H₄³⁺ as a regular tetrahedron: a two-sided bound from Temple's inequality, with the next level bounded by Sturmians

An electron moves around these fixed nuclei, with positions (x, y, z) in bohr:
  1: charge 1 at (0.9, 0, 0.64)
  2: charge 1 at (0, 0.9, −0.64)
  3: charge 1 at (0, −0.9, −0.64)
  4: charge 1 at (−0.9, 0, 0.64)
E is the ground-state energy. In atomic units, without the constant repulsion between the nuclei, H = −∇²/2 + V, where V is the sum over the nuclei of −(charge)/(distance from the nucleus). Write Δ for ∇².
A variational calculation with many Gaussians gives E ≈ −2.5156 (computed). It guides the search, but the proof does not rely on it. The task is to bound E from both sides, without a basis set. Proved bounds are rounded outwards at each step, and the window comes from the printed bounds.

Let E₁ be the next level among states that are even in x and y, as the lowest one is. On these states (H − E)(H − E₁) ≥ 0, as no level lies between. For a trial state with mean ⟨H⟩ < E₁ and variance σ² = ⟨H²⟩ − ⟨H⟩², that gives
  ⟨H⟩ − σ²/(E₁ − ⟨H⟩) ≤ E ≤ ⟨H⟩ (Temple's inequality).
E₁ may be replaced by a proved lower bound that is still above ⟨H⟩, but not by a variational estimate, which is too high. So first bound E₁ from below.

Let T = (k² − ∇²)/2. By the Birman–Schwinger principle, H has as many levels below −k²/2 as −kT⁻¹V has eigenvalues above k. For one nucleus of charge Z, that operator's eigenvalues are Z/n, and its eigenfunctions are the Sturmians of shell n, which are hydrogen-like orbitals that all have the exponent k. Keep the shells n ≤ N on each nucleus, and raise its other eigenvalues to Z/(N + 1). In the inner product ⟨f|T|g⟩, that gives
  −kT⁻¹V ≤ C + F,
where the number C is the sum of Z/(N + 1) over the nuclei, and F is the sum of Z(1/n − 1/(N + 1)) times the projection on each shell that is kept. F has finite rank, so its eigenvalues are those of a small matrix of the Sturmians' overlaps. These are polynomials times exponentials, such as (1 + kR) exp(−kR) for two 1s Sturmians a distance R apart. If C plus F's second largest eigenvalue on these states is at most k, then E₁ ≥ −k²/2. Here are the smallest such k, rounded up, as shells are added:
  N | size of the matrix | C | k | F's two largest eigenvalues | −k²/2, rounded down
  1 | 2 | 2.000 | 2.47 | 0.595, 0.469 | −3.06
  2 | 8 | 1.333 | 1.98 | 1.101, 0.637 | −1.97
  3 | 20 | 1.000 | 1.86 | 1.480, 0.850 | −1.73
At k = 1.86, the condition was verified in interval arithmetic, which proves E₁ ≥ −1.73.

Terms that are alike share a coefficient, and are written as sums:
  Σ is over all the nuclei
  Σ_K is over the pairs (1, 2), (1, 3), (1, 4), (2, 3), (2, 4) and (3, 4), 1.8 apart
Inside a sum, a is the electron's distance from the first nucleus and b from the second. So |∇a| = 1 and Δa = 2/a, and c = ∇a·∇b is the cosine of the angle between the directions to the two nuclei. Also r² = x² + y² + z².

Now take ψ = P, with P a combination of Slater-like functions, so that Hψ = VP − ΔP/2. The variance is the mean square of Hψ/ψ − ⟨H⟩, the deviation of the local energy. The tables of regions show where that is large, but do not steer the search. Each round scans a fixed list of functions, with exponents and constants sized from the variational calculation, skipping any that are nearly combinations of those in use. Of the candidates that do not raise ⟨H⟩ too far, it keeps the one that gives the least σ². The others shown are sampled afterwards, favouring a low σ² or ⟨H⟩ but leaving out near-ties with the one kept. These rounds are only computed, and the last state is then treated rigorously.

Using the computed E, draw an exponent at random near 0.9√(−2E), and round it. Start with equal orbitals on all the nuclei, P = Σ(exp(−2.1a)).
Then ⟨H⟩ ≈ −2.25 and σ² ≈ 3.2. Temple's correction is about 3.2/0.52 ≈ 6.2.

Round 1. The variance comes from these regions:
  region | probability | share of σ² | mean deviation there
  within 0.5 of a nucleus | 28% | 86% | 1.6
  in between | 71% | 14% | −0.6
  over 2 from every nucleus | 1% | under 0.5% | −0.46
Some of the candidates have these Laplacians:
  f = Σ_K(exp(−1.05a − 1.05b)), Δf = Σ_K((−2.1/a − 2.1/b + 2.205(1 + c)) exp(−1.05a − 1.05b)).
  f = Σ(exp(−3a)), Δf = Σ((9 − 6/a) exp(−3a)).
  f = Σ_K(exp(−3a − 3b)), Δf = Σ_K((−6/a − 6/b + 18 + 18c) exp(−3a − 3b)).
  f = exp(−2.1√(3 + r²)), Δf = (4.41r²/(3 + r²) + 2.1r²/((3 + r²)√(3 + r²)) − 6.3/√(3 + r²)) exp(−2.1√(3 + r²)).
With the coefficients that minimize σ² for each of the 39 candidates, the results include:
  function | its coefficient | ⟨H⟩ | σ²
  Σ_K(exp(−1.05a − 1.05b)) | 16 | −2.5097 | 0.0192
  Σ(exp(−3a)) | −0.59 | −2.4398 | 0.291
  Σ_K(exp(−3a − 3b)) | −20 | −2.1583 | 2.50
  exp(−2.1√(3 + r²)) | 59 | −2.5119 | 0.0276
Keep Σ_K(exp(−1.05a − 1.05b)). Rounded, P = Σ(exp(−2.1a)) + 20 Σ_K(exp(−1.05a − 1.05b)).
Then ⟨H⟩ ≈ −2.509 and σ² ≈ 0.020. Temple's correction is about 0.020/0.78 ≈ 0.026.

Round 2. The variance comes from these regions:
  region | probability | share of σ² | mean deviation there
  within 0.5 of a nucleus | 16% | 40% | 0.04
  in between | 83% | 60% | −0.01
  over 2 from every nucleus | 1% | under 0.5% | −0.11
Some of the candidates have these Laplacians:
  f = Σ_K((a − b) exp(−2.1a) + (b − a) exp(−2.1b)), Δf = Σ_K((2/a − 4.2(a − b)/a − 2/b + 4.2(c − 1) + 4.41(a − b)) exp(−2.1a) + (−2/a + 2/b − 4.2(b − a)/b + 4.2(c − 1) + 4.41(b − a)) exp(−2.1b)).
  f = exp(−2.1√(1 + r²)), Δf = (4.41r²/(1 + r²) + 2.1r²/((1 + r²)√(1 + r²)) − 6.3/√(1 + r²)) exp(−2.1√(1 + r²)).
  f = Σ_K(exp(−1.05a − 1.05b)/(a + b)), Δf = Σ_K((−2.1/(a(a + b)) − 2.1/(b(a + b)) + 2.205(1 + c)/(a + b) − 2/(a(a + b)²) − 2/(b(a + b)²) + 4.2(1 + c)/(a + b)² + 4(1 + c)/(a + b)³) exp(−1.05a − 1.05b)).
  f = Σ_K(exp(−1.5a − 1.5b)), Δf = Σ_K((−3/a − 3/b + 4.5 + 4.5c) exp(−1.5a − 1.5b)).
With the coefficients that minimize σ² for each of the 37 candidates, the results include:
  function | its coefficient | ⟨H⟩ | σ²
  Σ_K((a − b) exp(−2.1a) + (b − a) exp(−2.1b)) | 0.34 | −2.50941 | 0.0189
  exp(−2.1√(1 + r²)) | 3.1 | −2.50928 | 0.0189
  Σ_K(exp(−2.1b)/(3 + a) + exp(−2.1a)/(3 + b)) | −1.5 | −2.51552 | 5.26×10⁻⁴
  Σ_K(exp(−1.05a − 1.05b)/(a + b)) | −4.8 | −2.51523 | 0.00138
  Σ_K(exp(−2.1b)/(1 + a) + exp(−2.1a)/(1 + b)) | −0.82 | −2.51550 | 5.02×10⁻⁴
  Σ_K(exp(−1.5a − 1.5b)) | −6.3 | −2.51539 | 9.21×10⁻⁴
Keep Σ_K(exp(−2.1b)/(1 + a) + exp(−2.1a)/(1 + b)). Rounded, P = Σ(exp(−2.1a)) + 2.3 Σ_K(exp(−1.05a − 1.05b)) − 0.82 Σ_K(exp(−2.1b)/(1 + a) + exp(−2.1a)/(1 + b)).
Then ⟨H⟩ ≈ −2.51549 and σ² ≈ 5.1×10⁻⁴. Temple's correction is about 5.1×10⁻⁴/0.79 ≈ 6.5×10⁻⁴.
One more round finds a smaller σ², but it is below the search's preset floor on σ², so that state is not kept, and the search stops.

For the last state kept, integration with interval arithmetic on boxes, with separate bounds at the nuclei and far away, gives −2.515546 ≤ ⟨H⟩ ≤ −2.515441 and σ² ≤ 5.09×10⁻⁴. Temple's correction is at most 5.09×10⁻⁴/0.785 ≤ 6.49×10⁻⁴, which proves −2.516195 ≤ E ≤ −2.515441, a window of 7.5×10⁻⁴.